Classical spins with Dzyaloshinskii–Moriya terms on the checkerboard lattice, with J₁, D₁, J₂ and J₂′

The infinite checkerboard lattice consists of the integer points (x, y) with x + y odd, with metric R² = x² + y². Only symmetries that also keep the grid of points with x and y both even count. Each site has a classical unit vector S in three dimensions, and each pair of class 1 has the energy J₁ S·S′ + D₁ n·(S×S′), each pair of class 2 has the energy J₂ S·S′ and each pair of class 2′ has the energy J₂′ S·S′. For the separation (x, y) from S to S′, n is the shortest integer vector along (x, y, 0).

class | R² | example | pairs per site
1 | 2 | (1,0) to (0,1) | 2
2 | 4 | (−1,0) to (1,0) | 1
2′ | 4 | (0,1) to (2,1) | 1

Bound the ground-state energy per site, E₀, for (J₁, D₁, J₂, J₂′) = (−4, 6, 1, −1), (−3, 1, 1, 1), (2, −1, 3, 2) and (5, −5, −3, 1).

Decimal bounds are rounded outwards (lower ones down, upper ones up). Gaps come from the printed bounds.

The Luttinger–Tisza method relaxes |S| = 1 on every site to ⟨|S|²⟩ = 1 on average. The energy is then a quadratic form in Fourier modes, so E₀ ≥ min λ(k), where λ is the lowest eigenvalue of Λ = ½ Σ M e^(ik·r), summed over the separations r from one sublattice to another, with M the matrix of a bond S·MS′. Here k·r = ux + vy, and the sublattices are those of (0,1) and (1,0). The nonzero upper entries are
Λ(1x,1x) = Λ(1y,1y) = Λ(1z,1z) = J₂ cos 2v + J₂′ cos 2u
Λ(1x,2x) = Λ(1y,2y) = Λ(1z,2z) = 2J₁ cos u cos v
Λ(1x,2z) = −2D₁ i cos u sin v
Λ(1y,2z) = 2D₁ i sin u cos v
Λ(1z,2x) = 2D₁ i cos u sin v
Λ(1z,2y) = −2D₁ i sin u cos v
Λ(2x,2x) = Λ(2y,2y) = Λ(2z,2z) = J₂ cos 2u + J₂′ cos 2v

Symmetric points of the zone, with some exact eigenvalues, are:
k₁ = (0°, 0°): J₂ + J₂′ − 2J₁ (×3), 2J₁ + J₂ + J₂′ (×3)
k₂ = (90°, 0°): J₂ − J₂′, J₂′ − J₂, and four more
k₃ = (90°, 90°): −J₂ − J₂′ (×6)

For (−4, 6, 1, −1), the largest singular value of M is √88 in class 1, 1 in class 2 and 1 in class 2′, so term by term E₀ ≥ −2·√88 − 1 − 1 ≥ −20.77.
In floating point, λ = −8, −12.1655, 0 at the symmetric points. The least found is −14.4896, at k = (57°, 0°). A grid of N steps along each reciprocal period misses at most B(2π/N)²/8, where B sums bounds on Λ's second derivatives in those phases. With B = 18, the grids N = 8, 64, 8192 (refined only where needed, in interval arithmetic) have the least λ = −14.2506, −14.48833, −14.4896, and so prove E₀ ≥ −15.7, −14.511, −14.4897, in 0.1 s. The eigenvector there would need |S|² = (0.90, 1.10) on the sublattices.
Coplanar spins at azimuth k·r + φ on the site at r (one φ for each sublattice), with k = (0°, −56.3°), φ = (0°, 0°), all at polar angle 90° (as whenever none is given), turning right-handedly about (0,1,0) and averaged over a common phase, have energies per site, coupling by coupling, of (−4.4388, −9.9834, 0.3079, −0.3079) and E ≤ −14.4222. So −14.4897 ≤ E₀ ≤ −14.4222. Relative to the size of the upper bound, the gaps were 44% (terms) and 0.47% (Luttinger–Tisza).

For (−3, 1, 1, 1), the largest singular value of M is √11 in class 1, 1 in class 2 and 1 in class 2′, so term by term E₀ ≥ −2·√11 − 1 − 1 ≥ −8.64.
Here λ = −4, −2, −2 at the symmetric points. The least found is −4.7321, at k = (27.4°, 27.4°). With B = 7, the grids N = 8, 64, 8192 have the least λ = −4.7071, −4.7315, −4.73205, and so prove E₀ ≥ −5.25, −4.7400, −4.7321, in 0.3 s.
Coplanar spins with k = (−27.4°, 27.4°), φ = (0°, 0°), turning right-handedly about (1,−1,0) and averaged over a common phase, have energies (−4.72930, −1.15562, 0.57643, 0.57643) and E ≤ −4.7320. So −4.7321 ≤ E₀ ≤ −4.7320. The gaps were 83% (terms) and 0.0021% (Luttinger–Tisza, all from the grid and rounding).

For (2, −1, 3, 2), the largest singular value of M is √6 in class 1, 3 in class 2 and 2 in class 2′, so term by term E₀ ≥ −2·√6 − 3 − 2 ≥ −9.90.
Here λ = 1, −2.2361, −5 at the symmetric points. The least found is −5.3166, at k = (77.4°, 77.4°). With B = 10, the grids N = 8, 64, 8192 have the least λ = −5.1213, −5.3130, −5.3166, and so prove E₀ ≥ −5.90, −5.3251, −5.3167, in 0.1 s.
Coplanar spins with k = (102.6°, 77.4°), φ = (0°, 0°), turning right-handedly about (1,−1,0) and averaged over a common phase, have energies (−0.1903, −0.6021, −2.7145, −1.8097) and E ≤ −5.3166. So −5.3167 ≤ E₀ ≤ −5.3166. The gaps were 86% (terms) and 0.0019% (Luttinger–Tisza, all from the grid and rounding).

For (5, −5, −3, 1), the largest singular value of M is √75 in class 1, 3 in class 2 and 1 in class 2′, so term by term E₀ ≥ −2·√75 − 3 − 1 ≥ −21.33.
Here λ = −12, −10.7703, 2 at the symmetric points. The least found is −15.3616, at k = (38.8°, 0°). With B = 21, the grids N = 8, 64, 8192 have the least λ = −15.2829, −15.3609, −15.3616, and so prove E₀ ≥ −17.0, −15.387, −15.3617, in 0.1 s. The eigenvector there would need |S|² = (1.11, 0.89) on the sublattices.
Coplanar spins with k = (0°, −37.2°), φ = (0°, 180°), turning right-handedly about (0,1,0) and averaged over a common phase, have energies (−7.9653, −6.0460, −1.9034, 0.6345) and E ≤ −15.2802. So −15.3617 ≤ E₀ ≤ −15.2802. The gaps were 40% (terms) and 0.53% (Luttinger–Tisza).